Building Bazley's bound for ¹Σ⁺, ³Σ⁺ and ³Π in two electrons on charges 5/4 and 3/4 at R = 1 bohr

Two electrons move in the continuum around fixed point charges: X(1) and X(2) are a distance R apart, where R = 1. In atomic units Ĥ = h₁ + h₂ + 1/r₁₂, with h = −∇²/2 − (5/4)/r_X(1) − (3/4)/r_X(2). Energies omit the Coulomb energy among the centres, (15/16)/1 = 0.9375. The point group is C∞v, of whose rotations about the z axis only multiples of 45° are used to sort the states. In each of the sectors ¹Σ⁺ (totally symmetric), ³Σ⁺ and ³Π (transforming like x), the levels are E₀ ≤ E₁ ≤ …, with each multiplet counted once. Which configurations carry the lower bound on E₀?

Bounds are rounded outwards (lower ones down, upper ones up). Gaps and percentages come from the printed numbers.

The states of h below −0.104 are counted by the eigenvalues above 1 of its Birman–Schwinger kernel. Expanding that in 1300 Sturmians, with a bound on the rest, shows that eigenvalue number 31 is at most 0.899, so there are only 30: 10×σ + 6×π + 3×δ + φ. Gaussian orbitals |i⟩ approximate those, and 5×σ + 3×π + δ more, marked °, allow for correlation. Bounds on their residuals prove h ≥ Σ eᵢ|i⟩⟨i| − 0.104(1 − P), where P projects on all 43. These are the main ones used below, with their radius about the centre of charge, their mean inverse distance from each kind of centre (which shows where they sit) and their e:

orbital | √⟨r²⟩ | ⟨1/r_X(1)⟩ | ⟨1/r_X(2)⟩ | e
1σ | 1.14 | 1.38 | 1.09 | −1.4886
2σ | 2.45 | 0.59 | 0.64 | −0.5587
1π | 2.89 | 0.46 | 0.45 | −0.4758
3σ | 3.76 | 0.41 | 0.37 | −0.4284
4σ | 6.3 | 0.24 | 0.26 | −0.2379
5σ | 5.5 | 0.23 | 0.23 | −0.2251
2π | 5.6 | 0.22 | 0.23 | −0.2235
1δ | 5.7 | 0.22 | 0.22 | −0.2198
3π | 6.9 | 0.21 | 0.21 | −0.2151
6σ | 8.0 | 0.19 | 0.18 | −0.2002
7σ | 12 | 0.13 | 0.14 | −0.1314
4π | 11 | 0.13 | 0.13 | −0.1256
10σ | 14 | 0.11 | 0.11 | −0.1156
11σ° | 7.0 | 0.32 | 0.37 | −0.0394
7π° | 7.4 | 0.30 | 0.29 | −0.0334
12σ° | 7.2 | 0.35 | 0.32 | −0.0156
9π° | 2.0 | 1.07 | 0.85 | 0.7664
14σ° | 2.0 | 1.03 | 1.59 | 0.8180
15σ° | 1.7 | 2.37 | 0.96 | 1.1055

Without repulsion a configuration has its bare energy, the sum of its e. A state with an electron outside P is only known to lie above −1.4886 − 0.104 = −1.5926, a ceiling on every bound from these orbitals. Bazley's projection restores part of the repulsion: by Cauchy–Schwarz, 1/r₁₂ is at least the operator that is (Q r₁₂ Q)⁻¹ on a set Q of configurations and 0 elsewhere, so that replacement lowers every level. A bound is set either by an eigenvalue of the matrix inside Q or by something left outside. Q starts from the lowest configuration. Each later step adds the lowest one outside if that holds the bound down, and otherwise the one that gains most at that step. The first few give a certificate: with their bare energies D on a diagonal and a rounded matrix M ≥ Q r₁₂ Q, completing squares in D + M⁻¹ − x leaves as many negative ones as there are eigenvalues below x. That is done with the exact M⁻¹ and shown rounded, without terms under 0.0005, and rounding M and x can leave it a little below the table's row for the same configurations. The conclusions use each table's last row, and not these short certificates.

¹Σ⁺ has 15·16/2 (σ⊗σ) + 9·10/2 (π⊗π) + 4·5/2 (δ⊗δ) + 1·2/2 (φ⊗φ) = 176 configurations. From above, 256 correlated Gaussians give −2.1721, which leaves 0.8051 to recover from bare (1σ)².

added to Q | its bare energy | bound set by | E₀ ≥ | recovered
(1σ)² | −1.4886 − 1.4886 = −2.9772 | Q's matrix | −2.2873 | 85.7%
1σ 3σ | −1.4886 − 0.4284 = −1.9170 | Q's matrix | −2.2752 | 87.2%
1σ 15σ° | −1.4886 + 1.1055 = −0.3831 | Q's matrix | −2.2654 | 88.4%
1σ 12σ° | −1.4886 − 0.0156 = −1.5042 | Q's matrix | −2.2598 | 89.1%
1σ 6σ | −1.4886 − 0.2002 = −1.6888 | Q's matrix | −2.2546 | 89.8%
1σ 10σ | −1.4886 − 0.1156 = −1.6042 | Q's matrix | −2.2499 | 90.3%
1σ 14σ° | −1.4886 + 0.8180 = −0.6706 | Q's matrix | −2.2450 | 90.9%
all 176 |  | Q's matrix | −2.1975 | 96.8%

For the first three, with x = −2.267:

rows of M | rows of M⁻¹, to four decimals | diagonal of D + M⁻¹ − x
1.451  −0.400  −0.191 | 0.7260  0.0864  0.0991 | 0.0158
−0.400  3.613  −0.219 | 0.0864  0.2894  0.0502 | 0.6394
−0.191  −0.219  1.590 | 0.0991  0.0502  0.6478 | 2.5317

The quadratic form is about 2.532(v₃ + 0.039v₁ + 0.020v₂)² + 0.638(v₂ + 0.132v₁)² + 0.0008v₁². Outside Q nothing is below 1σ 2σ at −2.0473, so E₀ ≥ −2.267, against the table's −2.2654.

³Σ⁺ has 15·14/2 (σ⊗σ) + 9·8/2 (π⊗π) + 4·3/2 (δ⊗δ) = 147 configurations. From above, 256 correlated Gaussians give −1.6576, which leaves 0.3897 to recover from bare 1σ 2σ.

added to Q | its bare energy | bound set by | E₀ ≥ | recovered
1σ 2σ | −1.4886 − 0.5587 = −2.0473 | 1σ 3σ | −1.9170 | 33.4%
1σ 3σ | −1.4886 − 0.4284 = −1.9170 | 1σ 4σ | −1.7265 | 82.3%
1σ 4σ | −1.4886 − 0.2379 = −1.7265 | 1σ 5σ | −1.7137 | 85.6%
1σ 5σ | −1.4886 − 0.2251 = −1.7137 | 1σ 6σ | −1.6888 | 92.0%
1σ 6σ | −1.4886 − 0.2002 = −1.6888 | Q's matrix | −1.6759 | 95.3%
2σ 3σ | −0.5587 − 0.4284 = −0.9871 | Q's matrix | −1.6727 | 96.1%
1σ 11σ° | −1.4886 − 0.0394 = −1.5280 | Q's matrix | −1.6721 | 96.3%
2σ 14σ° | −0.5587 + 0.8180 = 0.2593 | Q's matrix | −1.6714 | 96.5%
all 147 |  | Q's matrix | −1.6598 | 99.4%

For the first five, with x = −1.678:

rows of M | rows of M⁻¹, to four decimals | diagonal of D + M⁻¹ − x
2.66  −0.06  −0.68  0.05  −0.01 | 0.3874  0.0061  0.0440  −0.0030  0.0018 | 0.0181
−0.06  3.69  0.06  0.00  −1.00 | 0.0061  0.2812  −0.0016  0.0000  0.0371 | 0.0422
−0.68  0.06  5.98  −0.08  −0.08 | 0.0440  −0.0016  0.1723  0.0022  0.0017 | 0.1238
0.05  0.00  −0.08  5.28  −0.01 | −0.0030  0.0000  0.0022  0.1895  0.0003 | 0.1538
−0.01  −1.00  −0.08  −0.01  7.57 | 0.0018  0.0371  0.0017  0.0003  0.1370 | 0.1262

The quadratic form is about 0.154(v₄ − 0.020v₁ + 0.014v₃ + 0.002v₅)² + 0.126(v₅ + 0.014v₁ + 0.294v₂ + 0.013v₃)² + 0.124(v₃ + 0.356v₁ − 0.017v₂)² + 0.0312(v₂ + 0.202v₁)² + 0.0011v₁². Outside Q nothing is below 1σ 7σ at −1.6200, so E₀ ≥ −1.678, against the table's −1.6759.

³Π has 15·9 (σ⊗π) + 9·4 (π⊗δ) + 4·1 (δ⊗φ) = 175 configurations. From above, 256 correlated Gaussians give −1.6240, which leaves 0.3404 to recover from bare 1σ 1π.

added to Q | its bare energy | bound set by | E₀ ≥ | recovered
1σ 1π | −1.4886 − 0.4758 = −1.9644 | 1σ 2π | −1.7121 | 74.1%
1σ 2π | −1.4886 − 0.2235 = −1.7121 | 1σ 3π | −1.7037 | 76.6%
1σ 3π | −1.4886 − 0.2151 = −1.7037 | Q's matrix | −1.6363 | 96.4%
1π 3σ | −0.4758 − 0.4284 = −0.9042 | Q's matrix | −1.6342 | 97.0%
1σ 9π° | −1.4886 + 0.7664 = −0.7222 | Q's matrix | −1.6337 | 97.2%
1σ 7π° | −1.4886 − 0.0334 = −1.5220 | Q's matrix | −1.6331 | 97.3%
1π 1δ | −0.4758 − 0.2198 = −0.6956 | Q's matrix | −1.6327 | 97.4%
all 175 |  | Q's matrix | −1.6258 | 99.5%

For the first four, with x = −1.637:

rows of M | rows of M⁻¹, to four decimals | diagonal of D + M⁻¹ − x
2.98  −0.06  −0.83  −0.39 | 0.3515  0.0035  0.0439  0.0273 | 0.0241
−0.06  5.33  0.06  0.00 | 0.0035  0.1877  −0.0013  0.0003 | 0.1126
−0.83  0.06  6.59  0.07 | 0.0439  −0.0013  0.1573  0.0012 | 0.0906
−0.39  0.00  0.07  4.91 | 0.0273  0.0003  0.0012  0.2058 | 0.9386

The quadratic form is about 0.939(v₄ + 0.029v₁ + 0.001v₃)² + 0.113(v₂ + 0.031v₁ − 0.011v₃)² + 0.0906(v₃ + 0.485v₁)² + 0.0018v₁². Outside Q nothing is below 1σ 4π at −1.6142, so E₀ ≥ −1.637, against the table's −1.6342.

Taking out of the full Q every configuration with an orbital of one symmetry lowers the bounds by:

orbitals | ¹Σ⁺ | ³Σ⁺ | ³Π
σ | 0.7797 (to bare (1σ)²) | 0.3875 (to bare 1σ 2σ) | 0.3386 (to bare 1σ 1π)
π | 0.0231 | 0.0033 | 0.3386 (to bare 1σ 1π)
δ | 0.0005 | under 0.0001 | 0.0024
φ | under 0.0001 | unused | under 0.0001

The full bounds took 20 s. In the vector that attains each (uncertified), the slack comes from the projected repulsion and from replacing h by e. Those two parts reach from the unrounded bound up to that vector's own true energy, and so need not add up to the gap to the Gaussians' upper bound. That gap is also given relative to the ionization energy (the ion's ground energy, from a separate trial function, less this level's upper bound: −1.488 + 2.172 = 0.684 for ¹Σ⁺, −1.488 + 1.657 = 0.169 for ³Σ⁺, −1.488 + 1.624 = 0.136 for ³Π).

sector | leading weights | true − projected repulsion | ⟨h₁ + h₂⟩ − bare | gap
¹Σ⁺ | (1σ)² 0.937, 1σ 3σ 0.040 | 0.7245 − 0.6960 = 0.0285 | 0.0025 | 0.0254 (3.7%)
³Σ⁺ | 1σ 2σ 0.714, 1σ 4σ 0.167, 1σ 3σ 0.094 | 0.3098 − 0.3082 = 0.0016 | 0.0016 | 0.0022 (1.3%)
³Π | 1σ 1π 0.726, 1σ 3π 0.266, 1σ 7π° 0.0027 | 0.2652 − 0.2641 = 0.0011 | 0.0010 | 0.0018 (1.3%)